Weighted clusters for the spin-1/2 Heisenberg model on a bond-depleted triangular lattice, J = (1, 0.2)

Spins 1/2 sit on an infinite triangular lattice with 1/6 of its bonds removed. Its 2D cell has two sites (A, B), and A(1,0) is A shifted by (1,0) cells. Each cell's five bonds form two symmetry classes:
class 1, J₁ = 1: A–A(1,0) (making chains)
class 2, J₂ = 0.2: A–B, A–B(−1,0), A–B(0,−1), A–B(−1,−1) (making a connected net)
H = Σ J Sᵢ·Sⱼ counts each bond once, with ħ = 1. Bound the ground-state energy per site, e.

Bounds are rounded outwards (lower ones down, upper ones up). Unless stated otherwise, gaps and percentages come from the printed numbers.

Let c₁, c₂ be the means of ⟨S·S⟩ over each class. Then e = 0.5 c₁ + 0.4 c₂. Adding angular momenta shows 2c₁ ≥ −1 on a two-arm star (A, A(1,0), A(−1,0)) and c₁ + 2c₂ ≥ −3/4 on a triangle (A, B, A(1,0)). Multiplying by 0.15 and 0.2 and summing gives e ≥ −0.3000.

Any state bounds e from above. These repeat a unit along the given cell vectors, perhaps with commuting or disjoint gates on top, so that interval arithmetic can evaluate them on the infinite lattice.
optimized unit | repeated by | e ≤
four unentangled spins | (1,1) (1,−1) | −0.135 + 10⁻⁶
four spins with 10 commuting gates exp(−iθSᶻSᶻ), one a bond, in local axes | (1,1) (1,−1) | −0.2094
one 14-site cluster | (3,2) (2,−1) | −0.2169
one 16-site cluster joined by three 4-site gates | (3,1) (2,−2) | −0.2250

For Anderson's cluster bound, spread one cell's total couplings, 1 for c₁ and 0.8 for c₂, over the matching terms in a cluster, to make an operator W. Averaged over its symmetry copies, ⟨W⟩ = 2e in the ground state, so e ≥ λ/2 for its lowest eigenvalue λ. The weights can be tuned, and other terms added with weights that cancel over equivalent places, since neither changes that average. These are six of 50 clusters tried with tuned weights, each the best trade-off of bound and simplicity in its size range, except V, picked as a weaker contrast:
I, a class-2 bond with three of its seven neighbours: A, B, A(1,0), B(−1,0), A(−1,0)
II, A with its six neighbours and one further site: A, A(−1,0), A(1,0), B(−1,0), B(−1,−1), B, B(0,−1), A(−2,0)
III, A with its six neighbours and four further sites: A, A(1,0), A(−1,0), A(2,0), A(−2,0), A(3,0), A(−3,0), B, B(−1,0), B(0,−1), B(−1,−1)
IV, a class-1 bond with its eight neighbours and two further sites: A, A(1,0), B, B(0,−1), A(−1,0), A(2,0), A(−2,0), A(3,0), B(1,0), B(−1,0), B(1,−1), B(−1,−1)
V, A with its six neighbours and six further sites: A, A(1,0), A(−1,0), A(2,0), A(−2,0), B, B(−1,0), B(0,−1), B(−1,−1), A(1,1), A(1,−1), A(−1,1), A(−1,−1)
VI, a class-1 bond with its eight neighbours and six further sites: A, A(1,0), B, B(0,−1), A(−1,0), A(2,0), A(−2,0), A(3,0), B(1,0), B(−1,0), B(1,−1), B(−1,−1), B(2,0), B(−2,0), B(2,−1), B(−2,−1)

The table has certified lower bounds on e, with the number of free weights in brackets. The gap is from a row's best bound to the best trial state's energy, relative to that energy's magnitude, 0.2250.
cluster | sites | bonds by class | equal weights | tuned weights | added pair terms | added four-site terms | gap | seconds
I | 5 | 2+4 | −0.2925 | −0.2644 (1) | none free | none free | 18% | <0.1
II | 8 | 3+8 | −0.2804 | −0.2581 (5) | −0.2577 (9) | −0.2574 (43) | 14% | 0.3
III | 11 | 6+8 | −0.2922 | −0.2446 (3) | −0.2424 (9) | −0.2393 (69) | 6.4% | 4
IV | 12 | 5+12 | −0.2692 | −0.2432 (4) | −0.2428 (10) | −0.2422 (105) | 7.6% | 15
V | 13 | 4+12 | −0.3479 | −0.2465 (3) | −0.2464 (8) | not run | 9.5% | 2
VI | 16 | 5+20 | −0.2572 | −0.2418 (6) | −0.2417 (20) | not run | 7.4% | 25
On III, tuned weights close 71% of the gap from −0.2922, added pair terms 3.3% and added four-site terms 4.6%. The 11 sites of III beat the 13 of V by 0.0071.

Number the sites of IV from 1 to 12. Each row's terms share its weight evenly.
for | terms | equal weight | mean in a ground state of that W | tuned weight
c₁ | 1–2 | 0.2 | −0.445 | 0.35
c₁ | 1–5, 2–6 | 0.4 | −0.190 | 0.51
c₁ | 5–7, 6–8 | 0.4 | −0.694 | 0.14
c₂ | 1–3, 1–4, 2–3, 2–4 | 4/15 | −0.073 | 0.35
c₂ | 1–10, 1–12, 2–9, 2–11 | 4/15 | −0.278 | 0.25
c₂ | 5–10, 5–12, 6–9, 6–11 | 4/15 | −0.009 | 0.2
Equal weights let c₁ be −0.694 on 5–7 but −0.190 on the equivalent 1–5. Tuning gives these two terms the weights 0.070 and 0.26, and both means become −0.446 in a mixture of the tuned W's lowest states. For total Sᶻ = 0, 1, 2, 3, 4, W's lowest levels are −0.4863, −0.4863, −0.4863, −0.4862, −0.4544, and no other sector goes below the least of them. With these rounded weights, interval Cholesky factorization proves W ≥ −0.4863, so e ≥ −0.2432.

That optimum still tells apart operators that the lattice makes equivalent. Added terms equalize the sets (a) and (b) in turn, each the best of up to four tried, using three of the six further free weights.
set | added terms | mean just before its turn | weight
(a) | S·S on 1–9, 1–11, 2–10, 2–12 | 0.015 | 0.004
(a) | S·S on 3–5, 3–6, 4–5, 4–6 | 0.010 | −0.017
(a) | S·S on 7–10, 7–12, 8–9, 8–11 | 0.055 | 0.013
(b) | S·S on 1–8, 2–7 | −0.201 | 0.023
(b) | S·S on 5–6 | −0.222 | −0.023
The six earlier weights are now 0.381, 0.503, 0.116, 0.345, 0.251, 0.204. With this rounding, W ≥ −0.4857, so e ≥ −0.2429, a gain of 0.0003. With unrounded weights, the two steps bring 47% and 53% of the gain. The table's −0.2428 comes from a separate certificate, with all ten free weights tuned to seven decimals.

The best lower bound is the table's entry for III with added four-site terms, whose certificate isn't printed. So −0.2393 ≤ e ≤ −0.2250, which is 0.0900 to 0.1043 below the unentangled state's −0.135. Diagonalizing 20 sites with periods (4,−1) (2,2) gives an uncertified −0.2322.
uncertified mean | optimum of cluster III | best trial state | difference × coefficient in e
c₁ | −0.4291 | −0.4180 | 0.0056
c₂ | −0.0617 | −0.0402 | 0.0086
The last column adds up to 0.0142, which differs from cluster III's gap of 0.0143 owing to rounding.

Retuning cluster IV, without added terms, at other values of J₂ gives these bounds, beside its uncertified means:
J₂ | e ≥ | c₁ | c₂
−0.4 | −0.2630 | −0.42 | 0.07
−0.2 | −0.2416 | −0.45 | 0.04
0 | −0.2336 | −0.47 | 0.00
0.4 | −0.2809 | −0.33 | −0.15
0.6 | −0.3735 | −0.01 | −0.31
1 | −0.6479 | 0.13 | −0.36
Used as a trial state at another J₂, the original ground state has energy e + (2c₂)(J₂ − 0.2), which can't be below that row's bound. Since e ≤ −0.2250, J₂ = 0.4 gives c₂ ≥ (−0.2809 + 0.2250)/0.4 ≥ −0.140 and J₂ = −0.2 gives c₂ ≤ (−0.2416 + 0.2250)/(−0.8) ≤ 0.021.